Casimir inequalities for a spin-1 Heisenberg strip with three sites, one triangle and three squares per cell

Each cell n ∈ ℤ has spins aₙ, bₙ and cₙ of length 1 (ħ = 1), and

H = Σₙ [3 (aₙ·bₙ + cₙ·cₙ₊₁) + 2 (aₙ·cₙ + cₙ·aₙ₊₁ + aₙ·bₙ₊₁ + bₙ·aₙ₊₁)].

Bound the ground-state energy per cell, e, in exact rationals by adding angular momenta.

Bounds and percentage ranges are rounded outwards (lower ends down, upper ends up), but a fraction's decimal after ≈ is rounded to the nearest. The gap and percentages come from the printed bounds.

Averaged over n, let x = ⟨aₙ·bₙ⟩, y = ⟨aₙ·cₙ + cₙ·aₙ₊₁⟩/2, z = ⟨aₙ·bₙ₊₁ + bₙ·aₙ₊₁⟩/2 and u = ⟨cₙ·cₙ₊₁⟩, so that e = 3x + 4y + 4z + 3u. A block here is two groups of spins, with one coupling inside each and one between them. The pairs in a group of total length A add up to [A(A + 1) − Σs(s + 1)]/2, and groups of lengths A ≥ B have a scalar product in [−B(A + 1), AB]. A block's lowest level, averaged over its images under the lattice's symmetries, is a linear inequality on the means, and a linear program combines these.

Single bonds give x ≥ −2, y ≥ −2, z ≥ −2 and u ≥ −2, so e ≥ −6 − 8 − 8 − 6 = −28.

Blocks of three spins:
- b₁·(a₁ + a₂) ≥ −1×(2 + 1), so x + z ≥ −3 (the last optimum had −4).
- With c₁ + c₂ of length 0, 1 or 2, a₂·(c₁ + c₂) + 2 c₁·c₂ is at least 0 − 4 = −4, −2 − 2 = −4 or −3 + 2 = −1, so y + u ≥ −2 (was −4).
- (c₁ + a₂ + c₂)² ≥ 0 puts its three pairs' sum at or above (0 − 3×2)/2, so 2y + u ≥ −3 (was −6).
- b₂·(a₁ + a₃) ≥ −1×(2 + 1), so z ≥ −3/2 (was −2).
Then e = 3(x + z) + 2(y + u) + (2y + u) + z ≥ −9 − 4 − 3 − 3/2 = −35/2 = −17.5. An optimal point is x = −3/2, y = −1, z = −3/2, u = −1.

Blocks of four spins:
- b₂·(a₁ + a₂ + a₃) ≥ −1×(3 + 1), so x + 2z ≥ −4 (was −9/2).
Then e = 2(x + z) + (x + 2z) + 2(y + u) + (2y + u) ≥ −6 − 4 − 4 − 3 = −17. An optimal point is x = −2, y = −1, z = −1, u = −1. Such blocks of five or six gain nothing in x, y, z and u alone.

Bring in the uncoupled p = ⟨bₙ·cₙ + cₙ·bₙ₊₁⟩/2, which must cancel in the end:
- With c₁ + b₂ + c₂ of length 0, 1, 2 or 3, 2 a₂·(c₁ + b₂ + c₂) + c₁·b₂ + c₁·c₂ + b₂·c₂ is at least 0 − 3 = −3, −4 − 2 = −6, −6 + 0 = −6 or −8 + 3 = −5, so 2x + 4y + u + 2p ≥ −6.
- With c₁ + c₂ of length 0, 1 or 2, −b₂·(c₁ + c₂) + c₁·c₂ is at least 0 − 2 = −2, −1 − 1 = −2 or −2 + 1 = −1, so u − 2p ≥ −2.
Then e = (1/2)(2x + 4y + u + 2p) + 2(x + 2z) + 2(y + u) + (1/2)(u − 2p) ≥ −3 − 8 − 4 − 1 = −16. An optimal point is x = −3/2, y = −1/2, z = −5/4, u = −3/2, p = 1/4.

Bring in the uncoupled q = ⟨bₙ·bₙ₊₁⟩ and r = ⟨bₙ·cₙ₊₁ + cₙ·bₙ₊₂⟩/2, which must cancel in the end:
- With b₁ + c₁ + b₂ + c₂ of length 0, 1, 2, 3 or 4, 3 a₂·(b₁ + c₁ + b₂ + c₂) + b₁·c₁ + b₁·b₂ + b₁·c₂ + c₁·b₂ + c₁·c₂ + b₂·c₂ is at least −4, −9, −10, −10 or −9, so 3x + 6y + 3z + u + 3p + q + r ≥ −10.
- c₂·(c₁ + c₃) ≥ −1×(2 + 1), so u ≥ −3/2.
- With c₁ + c₂ of length 0, 1 or 2, −b₁·(c₁ + c₂) + c₁·c₂ is at least 0 − 2 = −2, −1 − 1 = −2 or −2 + 1 = −1, so u − p − r ≥ −2.
- b₁·b₂ ≤ 1×1, so q ≤ 1.
Then e = (2/3)(3x + 6y + 3z + u + 3p + q + r) + (x + 2z) + u + (2/3)(u − 2p) + (2/3)(u − p − r) − (2/3)q ≥ −20/3 − 4 − 3/2 − 4/3 − 4/3 − 2/3 = −31/2 = −15.5. An optimal point is x = −5/4, y = −7/16, z = −11/8, u = −3/2, p = 1/4, q = 1, r = 1/4.

All two-group blocks of up to six among nine consecutive spins (ordered a₁, b₁, c₁, a₂, …), with 16 unknowns, give e ≥ −46/3 ≈ −15.3333 from 10 inequalities, a separate certificate that is not printed. The uncoupled p, q and r were picked with hindsight, by trying subsets of the means in this program's certificate.

From above, take products of blocks in which two groups at full length are coupled to their least total spin. The projection theorem gives the moments, and a bond between blocks has their product. Periods of 1, 2 and 3 cells were searched.
- Single spins, repeated every two cells: point a₁, a₂, c₂ up and b₁, c₁, b₂ down. Then x = −1, y = (−2×1 + 2×1)/4 = 0, z = −1 and u = −1, so e ≤ −10.
- Pairs, repeated every three cells: couple c₂ with c₃ to a singlet, so that ⟨c₂·c₃⟩ = −2; point a₁, a₂, a₃ up and b₁, c₁, b₂, b₃ down. Then x = −1, y = (−2×1 + 4×0)/6 = −1/3, z = −1 and u = (2×0 − 2)/3 = −2/3, so e ≤ −31/3 ≈ −10.3333.
- Up to four spins, repeated every three cells: couple b₁ + b₂ + b₃ (spin 3) with a₂ to total spin 2, pointing down, so that, for example, ⟨b₁·a₂⟩ = −4/3, ⟨bᶻ₁⟩ = −8/9 and ⟨aᶻ₂⟩ = 2/3; couple c₁ + c₃ (spin 2) with c₂ to total spin 1, pointing down, so that, for example, ⟨c₁·c₂⟩ = −3/2, ⟨cᶻ₁⟩ = −3/4 and ⟨cᶻ₂⟩ = 1/2; point a₁, a₃ up. Then x = (−2×8/9 − 4/3)/3 = −28/27, y = (−1/2 + 1/2 − 3×3/4 + 1/3)/6 = −23/72, z = (−2×4/3 − 4×8/9)/6 = −28/27 and u = (−2×3/2 + 9/16)/3 = −13/16, so e ≤ −4741/432 ≈ −10.9745.

Numerically, weighted clusters of 8 spins certify e ≥ −14.468 (0.2 s for the best cluster tried), and a matrix-product state of bond dimension 32 certifies e ≤ −13.459 (1 s). The gap between the rational bounds −46/3 (from all two-group blocks) and −4741/432 is 4.3588, about 32% of |e| ≈ 13.459. By the numerical bounds, the rational lower bound's own error is 19 to 44% of that gap.

The matrix-product state has x = −1.412, y = −0.293, z = −1.115, u = −1.197, p = 0.226, q = 0.911 and r = 0.177 (uncertified). Its excess over −31/2, which includes its own error, is the sum of each inequality's slack times its multiplier:

inequality | slack | multiplier | product
3x + 6y + 3z + u + 3p + q + r ≥ −10 | 1.230 | 2/3 | 0.820
x + 2z ≥ −4 | 0.358 | 1 | 0.358
u ≥ −3/2 | 0.303 | 1 | 0.303
u − 2p ≥ −2 | 0.351 | 2/3 | 0.234
u − p − r ≥ −2 | 0.400 | 2/3 | 0.267
q ≤ 1 | 0.089 | 2/3 | 0.059

These products, from the rounded means, add up to 2.041.

With coupling J on the x and u bonds, e = Jx + 4y + 4z + Ju. Keep to coupled pairs. Other blocks then matter too:
- a₂·(b₁ + c₁ + c₂ + b₃) ≥ −1×(4 + 1), so y + z ≥ −5/2.
- With c₁ + c₂ of length 0, 1 or 2, 2 a₂·(c₁ + c₂) + c₁·c₂ is at least 0 − 2 = −2, −4 − 1 = −5 or −6 + 1 = −5, so 4y + u ≥ −5.
- a₂·(b₁ + c₁ + b₃) ≥ −1×(3 + 1), so y + 2z ≥ −4.

J | optimal x, y, z, u | e ≥
0 to 2 | −1, −1, −3/2, −1 | −10 − 2J
2 to 4 | −2, −1, −1, −1 | −8 − 3J
4 to 8 | −2, −1/2, −1, −3/2 | −6 − (7/2)J